Temple's bound with a proved gap for a 16-site piece of the square lattice in the Hubbard model

The sites, with one orbital each, lie on a square grid:

 1   2   3   4
     5   6   7   8   9
    10  11  12      13
            14  15  16

The 20 nearest-neighbour bonds are 1–2–3–4, 5–6–7–8–9, 10–11–12, 14–15–16, 2–5, 3–6, 4–7, 5–10, 6–11, 7–12, 9–13, 12–14 and 13–16. The Hamiltonian is H = −Σ tᵢⱼhᵢⱼ + U Σ nᵢ↑nᵢ↓, where hᵢⱼ = Σσ (c†ᵢσ cⱼσ + h.c.) hops along a bond. The hopping tᵢⱼ is −0.3 on the diagonals 1–5, 2–6, 3–5, 3–7, 4–6, 4–8, 5–11, 6–10, 6–12, 7–11, 8–12, 8–13, 11–14, 12–15 and 13–15, and 1 on the other bonds, with U = 6.

With three electrons and total spin 1/2, this finite lattice model has 1,360 multiplets, with energies E₀ ≤ E₁ ≤ …. We bound E₀ from both sides, using only products of the Hamiltonian with vectors.

Bounds are rounded outwards: lower ones (including Temple's ρ) down, and upper ones (the mean energies) up. Differences and percentages come from the printed numbers.

Temple's inequality says that a state with mean energy m and variance σ² gives E₀ ≥ m − σ²/(ρ − m), provided that m < ρ ≤ E₁. It follows from ⟨(H − E₀)(H − ρ)⟩ ≥ 0. A Ritz value for E₁ is an upper bound, so it can't serve as ρ. But the repulsion is positive, so no level Eⱼ falls as U grows, and at U = 0 all are known. The one-electron levels are −2.2796, −1.7469, −1.5759, −1.4805, −1.4259, −0.9562, −0.9014, −0.4533, −0.2114, −0.0885, 0.6851, 1.1536, 1.6694, 1.7341, 2.2709 and 3.6065. Listing their occupations from the lowest up, the free doublets begin:

level | occupations | energy
E₀ | 21 | −6.3061
E₁ | 201 | −6.1351
E₂ | 2001 | −6.0397
E₃ | 20001 | −5.9851
E₄ | 12 | −5.7734
E₅–E₆ | 111 | −5.6024

The free E₁ gives ρ = −6.136, but at U = 6 the best trial state has m = −5.943176, which is above it. So start from E₄ ≥ −5.774 and raise U in steps, with the start and the steps planned from the numerical low spectrum up to the final U. Eⱼ ≥ x means that at most j levels lie below x, so finding i of them in a window under x leaves at most j − i below the window, there and at all larger U. Residuals verify each value to 10⁻⁴ (0.03 s in all, without the planning).

U | known | eigenvalues found below that | conclusion
1.55 | E₄ ≥ −5.774 | −5.7786 | E₃ ≥ −5.779
3 | E₃ ≥ −5.779 | −5.7843 | E₂ ≥ −5.785
4 | E₂ ≥ −5.785 | −5.7906 | E₁ ≥ −5.791

So ρ = −5.791 is valid at U = 6, whereas such a chain from E₂ or E₃ is estimated to end near −6.04 or −6.00. The trial states are Lanczos vectors grown from the free ground doublet, which has Σ⟨nᵢ↑nᵢ↓⟩ = 0.00016 + 0.01325 + 0.01893 + 0.00371 + 0.01729 + 0.05279 + 0.05212 + 0.00198 + 0.00043 + 0.00322 + 0.01032 + 0.01239 + 0.00001 + 0.00064 + 0.0000001 + 0.000002 ≈ 0.18724, and so m ≈ −6.3061 + 6×0.18724. The tridiagonal matrix begins with −5.18, 3.87, 1.15, 1.40, 2.53 on its diagonal and 2.34, 3.28, 3.27, 3.97 beside it. Lehmann's bound is Temple's for the vector of the same Krylov space that makes it highest. Widths are shares of the 0.761 that m gains in all.

Lanczos steps | m ≥ E₀ | σ² | ρ − m | Temple | width | Lehmann | width
0 | −5.182 | 5.48 | −0.609 | no bound | – | no bound | –
1 | −5.752 | 0.602 | −0.039 | no bound | – | no bound | –
2 | −5.8519 | 0.1744 | 0.0609 | −8.72 | 377% | −8.21 | 310%
3 | −5.883 | 0.0876 | 0.092 | −6.84 | 126% | −6.49 | 80%
4 | −5.898 | 0.0563 | 0.107 | −6.43 | 70% | −6.17 | 36%
6 | −5.9158 | 0.0267 | 0.1248 | −6.13 | 28% | −5.992 | 10%
8 | −5.927 | 0.0245 | 0.136 | −6.11 | 24% | −5.964 | 4.9%
10 | −5.9366 | 0.0148 | 0.1456 | −6.04 | 14% | −5.954 | 2.3%
12 | −5.9406 | 0.00541 | 0.1496 | −5.977 | 4.8% | −5.9484 | 1.0%
15 | −5.942616 | 0.00115 | 0.151616 | −5.9503 | 1.0% | −5.9448 | 0.29%
20 | −5.94311 | 0.000128 | 0.15211 | −5.94396 | 0.11% | −5.94335 | 0.032%
25 | −5.943176 | 0.0000118 | 0.152176 | −5.943254 | 0.010% | −5.943202 | 0.0034%

Taking E₀ ≈ −5.943176, after 10 steps the upper bound is off by 0.0066 and Temple's by 0.097. The inequality allows the admixed states to sit at ρ, 0.152 above E₀, while their typical excitation energy σ²/(m − E₀) is 0.0148/0.0066 ≈ 2.2. The numerical E₁ ≈ −5.734 in place of ρ would narrow Temple's last bracket by a factor of 1.37. Temple's last bound is −5.943254, and Lehmann's best gives −5.943202 ≤ E₀ ≤ −5.943176. This doublet is nondegenerate, with the next at least 0.152176 higher.